A sum of squares for a compass model on an infinite decorated chain of four sites per cell

Each site has a spin ½ with Pauli matrices X, Y, Z, and a string is a product of these. H is the sum of h over all shifts of the site numbers by multiples of 4. Enclose the ground-state energy per cell, e₀, for
  (a) h = X₁X₃ + X₂X₃ + 4Y₂Y₄ + Z₄Z₆ + 4X₄X₈
  (b) h = Z₁Z₃ + X₂X₃ + Y₂Y₄ + Z₄Z₆ + X₄X₈

Bounds are rounded outwards (lower ones down, upper ones up). Unless stated otherwise, percentages come from the rounded numbers as printed.

(a) Giving each term its own lowest eigenvalue, e₀ ≥ −11. The aim is to write the energy as a constant plus squares A†A, whose means cannot be negative. H is unchanged by shifts. Average the ground state over them, and write ≃ between operators that then have equal means. In A†A, two strings with real coefficients leave a cross term only if they commute, and a relative factor i reverses that. Take
  A₁ = 6 + Z₄Z₆ + 4X₄X₈ + 6Y₆Y₈ − 3iZ₆X₇Y₈
    A₁†A₁ = 98 + 12Z₄Z₆ + 48X₄X₈ + 72Y₆Y₈ + 24X₄Z₆X₇Z₈ + 36X₆X₇ ≃ 98 + 12Z₄Z₆ + 48X₄X₈ + 72Y₂Y₄ + 24X₄Z₆X₇Z₈ + 36X₂X₃
  A₂ = 4 + 5X₄X₈ + 3iY₂Z₄X₈ − iY₄Z₆X₈ + iZ₆X₇Y₈
    A₂†A₂ = 52 + 40X₄X₈ + 30Y₂Y₄ + 10Z₄Z₆ − 10X₄Z₆X₇Z₈
Let W = 5A₁†A₁ + 12A₂†A₂, and compare it with the energy term by term:
operator | coefficient in W | in 180h
X₁X₃ | 0 | 180
X₂X₃ | 5·36 = 180 | 180
Y₂Y₄ | 5·72 + 12·30 = 720 | 720
Z₄Z₆ | 5·12 + 12·10 = 180 | 180
X₄X₈ | 5·48 + 12·40 = 720 | 720
X₄Z₆X₇Z₈ | 5·24 + 12·(−10) = 0 | 0
1 | 5·98 + 12·52 = 1114 | 0
So 180h ≃ W − 1114 + 180X₁X₃. As ⟨W⟩ ≥ 0 and no string's mean exceeds 1 in size, e₀ ≥ (−1114 − 180)/180 = −647/90 ≥ −7.1889.

For an upper bound, take these blocks side by side (unnormalized, with Z = 1 on ↑), repeated every eight sites:
  |↑↑⟩ − |↑↓⟩ + |↓↑⟩ − |↓↓⟩ on sites 1 and 3, with ⟨X₃⟩ = ⟨X₁X₃⟩ = −1
  3|↑↑⟩ + 2|↑↓⟩ + 2|↓↑⟩ + 3|↓↓⟩ on sites 2 and 4, with ⟨X₂⟩ = ⟨X₄⟩ = 12/13, ⟨Z₂⟩ = ⟨Z₄⟩ = 0, ⟨Y₂Y₄⟩ = −5/13
  |↑↑⟩ − |↑↓⟩ + |↓↑⟩ − |↓↓⟩ on sites 5 and 7, with ⟨X₇⟩ = ⟨X₅X₇⟩ = −1
  2|↑↑⟩ − 3|↑↓⟩ + 3|↓↑⟩ − 2|↓↓⟩ on sites 6 and 8, with ⟨X₆⟩ = 12/13, ⟨Z₆⟩ = ⟨Z₈⟩ = 0, ⟨X₈⟩ = −12/13, ⟨Y₆Y₈⟩ = −5/13
A term's mean is the product of its parts' means in the blocks. The terms of h and of its shift by 4 give e₀ ≤ [−1 + (12/13)·(−1) + 4·(−5/13) + 4·(12/13)·(−12/13) − 1 + (12/13)·(−1) + 4·(−5/13) + 4·(−12/13)·(12/13)]/2 = −1161/169 ≤ −6.8698.

Hence −7.1889 ≤ e₀ ≤ −6.8698, a gap of 4.6% of the trial energy's depth below the spectrum's mean (at 0). A ring of 12 sites, which the trial state does not fit, gives −5.888 (uncertified).

(b) Term by term, e₀ ≥ −5. Average as before. Take
  A₁ = 3 + 3Z₄Z₆ + 3Y₆Y₈ + iZ₅X₆Y₇ + 2iY₄Z₆X₈ − 2iX₄Y₆Z₈
    A₁†A₁ = 36 + 18Z₄Z₆ + 18Y₆Y₈ − 6Z₄Z₅Y₆Y₇ + 24X₄X₈ + 6Z₅Z₆Y₇Y₈ ≃ 36 + 18Z₄Z₆ + 18Y₂Y₄ − 6Z₄Z₅Y₆Y₇ + 24X₄X₈ + 6Z₁Z₂Y₃Y₄
  A₂ = 3X₆ + 4X₇ − iZ₄Y₆ − 3iZ₅Y₇ + iZ₆Y₈
    A₂†A₂ = 36 + 24X₆X₇ + 6Z₄Z₆ + 6Y₆Y₈ + 24Z₅Z₇ + 6Z₄Z₅Y₆Y₇ − 6Z₅Z₆Y₇Y₈ ≃ 36 + 24X₂X₃ + 6Z₄Z₆ + 6Y₂Y₄ + 24Z₁Z₃ + 6Z₄Z₅Y₆Y₇ − 6Z₁Z₂Y₃Y₄
Let W = A₁†A₁ + A₂†A₂:
operator | in W | in 24h
Z₁Z₃ | 24 | 24
X₂X₃ | 24 | 24
Y₂Y₄ | 18 + 6 = 24 | 24
Z₄Z₆ | 18 + 6 = 24 | 24
X₄X₈ | 24 | 24
Z₄Z₅Y₆Y₇ | −6 + 6 = 0 | 0
Z₁Z₂Y₃Y₄ | 6 − 6 = 0 | 0
1 | 36 + 36 = 72 | 0
So 24h ≃ W − 72. As ⟨W⟩ ≥ 0, e₀ ≥ −3.

For an upper bound, take these blocks side by side, repeated every eight sites:
  2|↑↑⟩ − 5|↑↓⟩ + 2|↓↑⟩ − |↓↓⟩ on sites 1 and 3, with ⟨X₃⟩ = ⟨Z₁Z₃⟩ = −12/17
  3|↑↑⟩ + 2|↑↓⟩ + 2|↓↑⟩ + 3|↓↓⟩ on sites 2 and 4, with ⟨X₂⟩ = ⟨X₄⟩ = 12/13, ⟨Z₂⟩ = ⟨Z₄⟩ = 0, ⟨Y₂Y₄⟩ = −5/13
  |↑↑⟩ − 3|↑↓⟩ on sites 5 and 7, with ⟨X₇⟩ = −3/5, ⟨Z₅Z₇⟩ = −4/5
  2|↑↑⟩ − 3|↑↓⟩ + 3|↓↑⟩ − 2|↓↓⟩ on sites 6 and 8, with ⟨X₆⟩ = 12/13, ⟨Z₆⟩ = ⟨Z₈⟩ = 0, ⟨X₈⟩ = −12/13, ⟨Y₆Y₈⟩ = −5/13
The terms of h and of its shift by 4 give e₀ ≤ [−12/17 + (12/13)·(−12/17) − 5/13 + (12/13)·(−12/13) − 4/5 + (12/13)·(−3/5) − 5/13 + (−12/13)·(12/13)]/2 ≤ −2.5923.

Hence −3 ≤ e₀ ≤ −2.5923, a gap of 16% of the trial energy's depth below the spectrum's mean (at 0). A ring of 12 sites gives −2.694 (uncertified). Of the unrounded lower bound's slack in that ring, in shares rounded to add up, the squares in turn hold 98%, 2%.